33 + 2 unequal charges on the sphere S⁴ with the Coulomb repulsion 1/r

35 classical particles lie on the unit sphere in ℝ⁵: 33 of kind A with charge q = 1 and 2 of kind B with charge q = 2. A pair at chord distance r has the energy qq′ times 1/r. Enclose the lowest total energy E₀.

Bounds are rounded outwards (lower ones down, upper ones up). Unless stated otherwise, gaps come from the printed bounds.

With t = x·y = 1 − r²/2, two unit charges have f(t) = 1/(2 − 2t)^(1/2). The zonal polynomials of S⁴ are P₁ = t, P₂ = (5t² − 1)/4, P₃ = (7t³ − 3t)/4, P₄ = (21t⁴ − 14t² + 1)/8, … By the addition theorem, Σ_ij z_i z_j P_k(t_ij) ≥ 0 for any weights z.

First take z = q. Then any h = Σ c_k P_k ≤ f with c₁, c₂, … ≥ 0 gives E₀ ≥ [1369c₀ − 41h(1)]/2, as Σq = 37 and Σq² = 41. That is the Delsarte–Yudin problem for M = 1369/41 ≈ 33.39 equal particles. If their low multipoles vanished, a particle's partners would have Σ t^j = M⟨t^j⟩ − 1, with the uniform average ⟨t^j⟩, that is −1, 5.678, −1, 1.862, −1, 0.59, … The best h of degree m touches f at the nodes t of their Gauss or Radau rule, with weights w, and proves 20.5 Σ w f. The table uses the unrounded t and w.
m | t (w) | f(t) | lower bound
1 | −0.031 (32.39) | 0.6964 | 462.4
2 | −1 (5.07), 0.149 (27.32) | 0.5000, 0.7665 | 481.2
3 | −0.493 (14.57), 0.347 (17.82) | 0.5788, 0.8748 | 492.45
4 | −1 (1.22), −0.358 (16.16), 0.399 (15.02) | 0.5000, 0.6068, 0.9123 | 494.322
5 | −0.852 (2.5), −0.305 (15.57), 0.411 (14.32) | 0.5195, 0.6190, 0.9210 | 494.570

A single h touches f at the same t for all pairs, whatever their charges. Instead give pairs of the kinds a and b their own h_ab = c_ab + Σ G_k[a, b] P_k ≤ f. If the matrices G_k are positive semidefinite, each multipole term T_k = ½ Σ_ij q_i q_j G_k[a_i, a_j] P_k(t_ij) is nonnegative, and E is a constant plus Σ_pairs qq′(f − h_ab) + Σ T_k. A certificate of degree 4, checked in interval arithmetic, is
h_AA = 0.776297 + 0.47742 P₁ + 0.31861 P₂ + 0.17722 P₃ + 0.05973 P₄
h_AB = 0.771964 + 0.4567 P₁ + 0.28396 P₂ + 0.13704 P₃ + 0.03712 P₄
h_BB = 0.766693 + 0.43688 P₁ + 0.25308 P₂ + 0.10597 P₃ + 0.02307 P₄
The G_k pass an exact positivity test, with determinants 3.6×10⁻⁷, 5.4×10⁻⁷, 4.2×10⁻⁸, 7.7×10⁻⁸. The constant is qq′c_ab for each pair, less ½q² Σ_k G_k[a, a] for each particle:
E₀ ≥ 528 × 0.776297 + 132 × 0.771964 + 4 × 0.766693 − 16.5 × 1.03298 − 4 × 0.819 = 494.530666.

Semidefinite programs give the best certificates. The middle columns are the dual optimum's nearest shell with at least 0.05 partners, as t (partners), and are uncertified.
degree | A around A | A around B | B around B | lower bound | seconds
1 | −0.025 (32) | −0.053 (33) | −0.083 (1) | 462.4 | 0.08
2 | 0.159 (26.96) | 0.111 (27.85) | 0.062 (1) | 481.3 | 0.1
4 | 0.424 (14.24) | 0.297 (19.09) | −0.629 (0.53) | 494.532 | 0.2
5 | 0.44 (13.31) | 0.323 (16.48) | 0.19 (1) | 494.923 | 0.3
6 | 0.44 (13.31) | 0.323 (16.48) | 0.189 (1) | 494.923 | 0.3
10 | 0.441 (13.2) | 0.322 (16.52) | 0.192 (1) | 494.938 | 0.5
18 | 0.441 (13.2) | 0.322 (16.52) | 0.192 (1) | 494.938 | 0.8

The best of 800 numerical descents has its nearest pairs in these ranges (up to four in a row).
pairs | t (partners) | energy of all such pairs
A around A | 0.58 to 0.34 (12.12), 0.24 to 0.14 (1.21), 0.06 to −0.87 (18.06), −0.94 to −0.98 (0.61) | 396.816
A around B | 0.34 to 0.24 (17), −0.33 to −0.51 (15), −0.99 (1) | 95.198
B around B | 0.22 (1) | 3.207
So 494.938 ≤ E₀ ≤ 495.221. Relative to the correlation energy (the 35.98 saved over random positions), the gap is 1.8% with a single h of degree 5, and with matrices 91% at degree 1, 39% at 2, 1.9% at 4, 0.83% at 5, 0.83% at 6, 0.79% at 10 and 0.79% at 18.

From unrounded values, the last gap comes from f − h on AA pairs (49%), T₅ (18%), T₈ (13%), T₄ (6%) and other terms, each no larger (14% in all). In the degree-18 certificate, the top eigenvectors of G₁, G₂, …, times the charges, weight a B 1.89, 1.7, 1.42, 0.93, 0.13 times as much as an A, against the charge ratio 2.